Three particles of charge −1 and one of charge 1 in a parabolic dot, at coupling 0.38

In the 3D continuum and in oscillator units, H = Σ (pᵢ² + rᵢ²)/2 + 0.38Σ qᵢqⱼ/rᵢⱼ, with each pair counted once, q = −1 for three particles and q = 1 for one, and no exchange symmetry imposed. Bound the lowest energy E.

Final and intermediate bounds are rounded outwards (lower ones down, upper ones up). Gaps come from the printed numbers.

1. Hall and Post's identity. Σ pᵢ² = ((Σ pᵢ)² + Σ (pᵢ − pⱼ)²)/4, and the same holds for positions. A pair has r = rᵢⱼ, −i∇ = (pᵢ − pⱼ)/2 and g = 2qᵢqⱼ times the coupling. H is the centre of mass, at 3/2, plus 1/2 of a sum over pairs of h = −∇² + r²/4 + g/r, with g = 0.76 for three −− pairs and −0.76 for three +− pairs. Replacing each h by its lowest level bounds E from below. That is an s level, so only s levels count here. At g = 0 the first two are 3/2 and 7/2. In the first, ⟨1/r⟩ = √(2/π), which is between 0.79788 and 0.79789, ⟨r⟩ is twice that, and 1/r has the variance 1 − 2/π < 0.3634.

2. Shared kinetic energy and Bazley. An attraction can take a share t of the kinetic energy, which makes a hydrogen atom at −g²/(4t) and leaves an oscillator scaled by √(1 − t). By Cauchy–Schwarz, a repulsion lifts the lowest level by at least g/⟨r⟩, up to the next s level (Bazley).
g = 0.76: h ≥ 1.5 + min(0.76/(2·0.79789), 2) ≥ 1.97625
g = −0.76: h ≥ 1.5·√0.6 − 0.76²/(4·0.4) ≥ 0.80089
So E ≥ 3/2 + (3/2)·1.97625 + (3/2)·0.80089 ≥ 5.6657.

3. Temple's inequality. In the ground state at g = 0, h has the mean 3/2 + g√(2/π) and the variance g²(1 − 2/π). If the mean is below the second s level, the lowest is at least mean − variance/(second − mean). A repulsion only raises levels, and for an attraction, Weyl's inequality bounds the second s level by the oscillator's second plus the atom's first.
g = 0.76: the second s level is at least 3.5, and the mean is between 2.10639 and 2.10640, so h ≥ 2.10639 − 0.3634·0.76²/(3.5 − 2.10640) ≥ 1.95577, and step 2's value stays.
g = −0.76: the second s level is at least 3.5·√0.73 − 0.76²/(4·0.27) ≥ 2.455, and the mean is between 0.89360 and 0.89361, so h ≥ 0.89360 − 0.3634·0.76²/(2.455 − 0.89361) ≥ 0.75916, and step 2's value stays.
So Temple's inequality gains nothing here.

4. A squeezed Gaussian. Any state's mean energy bounds E from above. Take the ground state without charges, and multiply the variance of each relative (Jacobi) mode by some u, which makes its energy 0.75(u + 1/u). A pair whose variance is multiplied by s has ⟨1/r⟩ = √(2/π)/√s. A like pair has its group's factor. The variance of a +− pair comes from each particle's offset from its group's centre, with the share (n − 1)/(2n) for a group of n, and the rest from the centres' separation. Take u = 1.09 for the two modes within the negative charges and 0.83 for the motion of one sign against the other. A +− pair's variance is then multiplied by (1/3)·1.09 + (2/3)·0.83 = 11/12.
The relative oscillators give 0.75·(2·(1.09 + 1/1.09) + 0.83 + 1/0.83) ≤ 4.53727, and the charges 0.38·√(2/π)·(3/√1.09 − 3/√(11/12)) ≤ −0.07880. So E ≤ 3/2 + 4.53727 − 0.07880 ≤ 5.9585.

Result: 5.6657 ≤ E ≤ 5.9585. The gap is 32.2% of the attraction in the free ground state, 3·0.38·√(2/π) ≈ 0.910. So the charges lower the energy from 6.

Second case. H = Σ (pᵢ² + rᵢ²)/2 + 0.5Σ qᵢqⱼ/rᵢⱼ, with each pair counted once, q = −1 for three particles and q = 1 for one, and no exchange symmetry imposed.

1. Hall and Post's identity. H is the centre of mass, at 3/2, plus 1/2 of a sum over pairs of h = −∇² + r²/4 + g/r, with g = 1 for three −− pairs and −1 for three +− pairs.

2. Shared kinetic energy and Bazley.
g = 1: h ≥ 1.5 + min(1/(2·0.79789), 2) ≥ 2.12665
g = −1: h ≥ 1.5·√0.5 − 1²/(4·0.5) ≥ 0.56066
So E ≥ 3/2 + (3/2)·2.12665 + (3/2)·0.56066 ≥ 5.5309.

3. Temple's inequality.
g = 1: the second s level is at least 3.5, and the mean is between 2.29788 and 2.29789, so h ≥ 2.29788 − 0.3634·1²/(3.5 − 2.29789) ≥ 1.99557, and step 2's value stays.
g = −1: the second s level is at least 3.5·√0.66 − 1²/(4·0.34) ≥ 2.108, and the mean is between 0.70211 and 0.70212, so h ≥ 0.70211 − 0.3634·1²/(2.108 − 0.70212) ≥ 0.44362, and step 2's value stays.
So Temple's inequality gains nothing here.

4. A squeezed Gaussian. Take u = 1.1 for the two modes within the negative charges and 0.78 for the motion of one sign against the other. A +− pair's variance is then multiplied by (1/3)·1.1 + (2/3)·0.78 = 133/150.
The relative oscillators give 0.75·(2·(1.1 + 1/1.1) + 0.78 + 1/0.78) ≤ 4.56018, and the charges 0.5·√(2/π)·(3/√1.1 − 3/√(133/150)) ≤ −0.12988. So E ≤ 3/2 + 4.56018 − 0.12988 = 5.9303.

Result: 5.5309 ≤ E ≤ 5.9303. The gap is 33.3% of the attraction in the free ground state, 3·0.5·√(2/π) ≈ 1.20. So the charges lower the energy from 6.

Third case. H = Σ (pᵢ² + rᵢ²)/2 + 0.7Σ qᵢqⱼ/rᵢⱼ, with each pair counted once, q = −1 for three particles and q = 1 for one, and no exchange symmetry imposed.

1. Hall and Post's identity. H is the centre of mass, at 3/2, plus 1/2 of a sum over pairs of h = −∇² + r²/4 + g/r, with g = 1.4 for three −− pairs and −1.4 for three +− pairs.

2. Shared kinetic energy and Bazley.
g = 1.4: h ≥ 1.5 + min(1.4/(2·0.79789), 2) ≥ 2.3773
g = −1.4: h ≥ 1.5·√0.4 − 1.4²/(4·0.6) ≥ 0.1320
So E ≥ 3/2 + (3/2)·2.3773 + (3/2)·0.1320 ≥ 5.263.

3. Temple's inequality.
g = 1.4: the second s level is at least 3.5, and the mean is between 2.6170 and 2.6171, so h ≥ 2.6170 − 0.3634·1.4²/(3.5 − 2.6171) ≥ 1.8102, and step 2's value stays.
g = −1.4: the second s level is at least 3.5·√0.55 − 1.4²/(4·0.45) ≥ 1.506, and the mean is between 0.3829 and 0.3830, so h ≥ 0.3829 − 0.3634·1.4²/(1.506 − 0.3830) ≥ −0.2514, and step 2's value stays.
So Temple's inequality gains nothing here.

4. A squeezed Gaussian. Take u = 1.14 for the two modes within the negative charges and 0.7 for the motion of one sign against the other. A +− pair's variance is then multiplied by (1/3)·1.14 + (2/3)·0.7 = 127/150.
The relative oscillators give 0.75·(2·(1.14 + 1/1.14) + 0.7 + 1/0.7) ≤ 4.6223, and the charges 0.7·√(2/π)·(3/√1.14 − 3/√(127/150)) ≤ −0.2516. So E ≤ 3/2 + 4.6223 − 0.2516 ≤ 5.871.

Result: 5.263 ≤ E ≤ 5.871. The gap is 36.2% of the attraction in the free ground state, 3·0.7·√(2/π) ≈ 1.68. So the charges lower the energy from 6.